A one-dimensional cluster A₂BC with contact forces

The real line holds two bosons A of mass 1, one particle B of mass 1 and one particle C of mass 5. H = Σpᵢ²/2mᵢ + Σgᵢⱼδ(xᵢ − xⱼ) over six pairs (ħ = 1), where g(AA) = −1, g(AB) = −4, g(AC) = −1 and g(BC) = −1. Is A₂BC stable, and where is the bottom E of its spectrum?

Decimal bounds, including those on the margin of stability, are rounded outwards (lower ones down, upper ones up). Percentages come from the printed bounds.

A pair of reduced mass μ has the cusp exp(−κ|x|), with κ = −μg: κ(AA) = 1 × 1/2 = 1/2, κ(AB) = 4 × 1/2 = 2, κ(AC) = 1 × 5/6 = 5/6 and κ(BC) = 1 × 5/6 = 5/6. So A₂ is bound at −½ × 1/2 × 1 = −1/4, AB is bound at −½ × 2 × 4 = −4, AC is bound at −½ × 5/6 × 1 = −5/12 and BC is bound at −½ × 5/6 × 1 = −5/12.

Hall–Post: the internal kinetic energy is the sum of the pairs' relative ones with weights (mᵢ + mⱼ)/8, and each weight divides that pair's energy. That gives E ≥ −(1/4)/(1/4) − 2 × 4/(1/4) − 2 × (5/12)/(3/4) − (5/12)/(3/4) = −104/3 ≥ −34.6667.

Barta: E is at least the least Hψ/ψ of any positive ψ. The product ψ of the six cusps cancels every δ, and decays in each gap at the rate a = Σκ of the pairs spanning it. With vᵢ = −∂ᵢ ln ψ/mᵢ, the six orderings up to reflection have
ordering | a | v | Hψ/ψ = −Σ½mv² | probability
AABC | 10/3, 17/3, 5/2 | −10/3, −7/3, 19/6, 1/2 | −50/9 − 49/18 − 361/72 − 5/8 = −167/12 | 0.1806
AACB | 10/3, 17/3, 29/6 | −10/3, −7/3, 1/6, 29/6 | −50/9 − 49/18 − 5/72 − 841/72 = −721/36 | 0.0934
ABAC | 10/3, 25/6, 5/2 | −10/3, −5/6, 5/3, 1/2 | −50/9 − 25/72 − 25/18 − 5/8 = −95/12 | 0.2455
ABCA | 10/3, 25/6, 10/3 | −10/3, −5/6, 1/6, 10/3 | −50/9 − 25/72 − 5/72 − 50/9 = −415/36 | 0.1842
ACAB | 10/3, 25/6, 29/6 | −10/3, −1/6, −2/3, 29/6 | −50/9 − 5/72 − 2/9 − 841/72 = −631/36 | 0.1270
BAAC | 29/6, 25/6, 5/2 | −29/6, 2/3, 5/3, 1/2 | −841/72 − 2/9 − 25/18 − 5/8 = −167/12 | 0.1693
The least value, in AACB, proves E ≥ −721/36 ≥ −20.0278. The probabilities go as 1/Πa, and averaging with their unrounded values gives E ≤ −139555/10708 ≤ −13.0327.

The v need not be a gradient. Squaring ∂ᵢ + mᵢvᵢ proves E ≥ −max Σ½mv² whenever the separation speeds of two neighbours, before and after their exchange, add up to at least −2g: 2 for AA, 8 for AB, 2 for AC and 2 for BC. The optimum rounds to this, with v reversed and negated in mirror images.
ordering | v | Σ½mv²
AABC | −3.53, −2.53, 2.35, 0.74 | 13.56115
AACB | −2.93, −1.93, 0.21, 3.82 | 13.56135
ABAC | −4.35, −1.37, 1.75, 0.8 | 13.53095
ABCA | −3.96, −0.71, 0.29, 3.24 | 13.5519
ACAB | −2.76, −0.25, −0.39, 4.36 | 13.5459
BAAC | −4.82, 0.2, 1.2, 0.69 | 13.54645
In ABCA, for instance, AB has 3.25 + 4.75 = 8 with BACA, BC has 1 + 1 = 2 with ACBA and CA has 2.95 − 0.95 = 2 with ABAC. Hence E ≥ −13.56135.

For an upper bound, let the rate in a gap depend freely on the two groups that it separates: a = 3.5 for A–ABC, 4.6 for B–A₂C, 3.2 for C–A₂B, 5.7 for A₂–BC and 4.6 for AB–AC.
ordering | probability | v | Σ½mv² | contacts Σga
AABC | 0.1703 | −3.5, −2.2, 2.5, 0.64 | 12.69 | −3.5 − 22.8 − 3.2 = −29.5
AACB | 0.1185 | −3.5, −2.2, 0.22, 4.6 | 19.25 | −3.5 − 5.7 − 4.6 = −13.8
ABAC | 0.2110 | −3.5, −1.1, 1.4, 0.64 | 8.734 | −14 − 18.4 − 3.2 = −35.6
ABCA | 0.1929 | −3.5, −1.1, 0.22, 3.5 | 12.98 | −14 − 4.6 − 3.5 = −22.1
ACAB | 0.1468 | −3.5, −0.22, 0, 4.6 | 16.83 | −3.5 − 4.6 − 18.4 = −26.5
BAAC | 0.1605 | −4.6, 0, 1.4, 0.64 | 12.58 | −18.4 − 4.6 − 3.2 = −26.2
The unrounded entries give E ≤ −13.2517, and sums of 3, 8 and 24 such functions, with identical particles told apart and then symmetrized, give −13.2992, −13.3666 and −13.3857 (1.4 s).

Against E ≤ −13.3857, relative gaps are 159% for Hall–Post, 50% for Barta and 1.2% for the unrounded v, whose bound is −13.5494 (20 ms). Uncertified, the optimum's multipliers (and the trial state) give probability 0.202 (0.199) to ABCA, 0.163 (0.191) to ABAC and 0.183 (0.165) to ACAB, the trial state's three likeliest orderings, while ⟨δ⟩ is 1.67 (1.72) for AA, 2.45 (2.41) for AB, 1.89 (1.89) for AC and 2.09 (2.01) for BC.

The same bound on the fragments gives thresholds of at least −9.8386 for C + A₂B, at least −5.8066 for A + ABC, −53/12 for AB + AC, at least −1.4497 for B + A₂C and −2/3 for A₂ + BC. So A₂BC is stable, by at least 3.5471, or about 26% of |E|.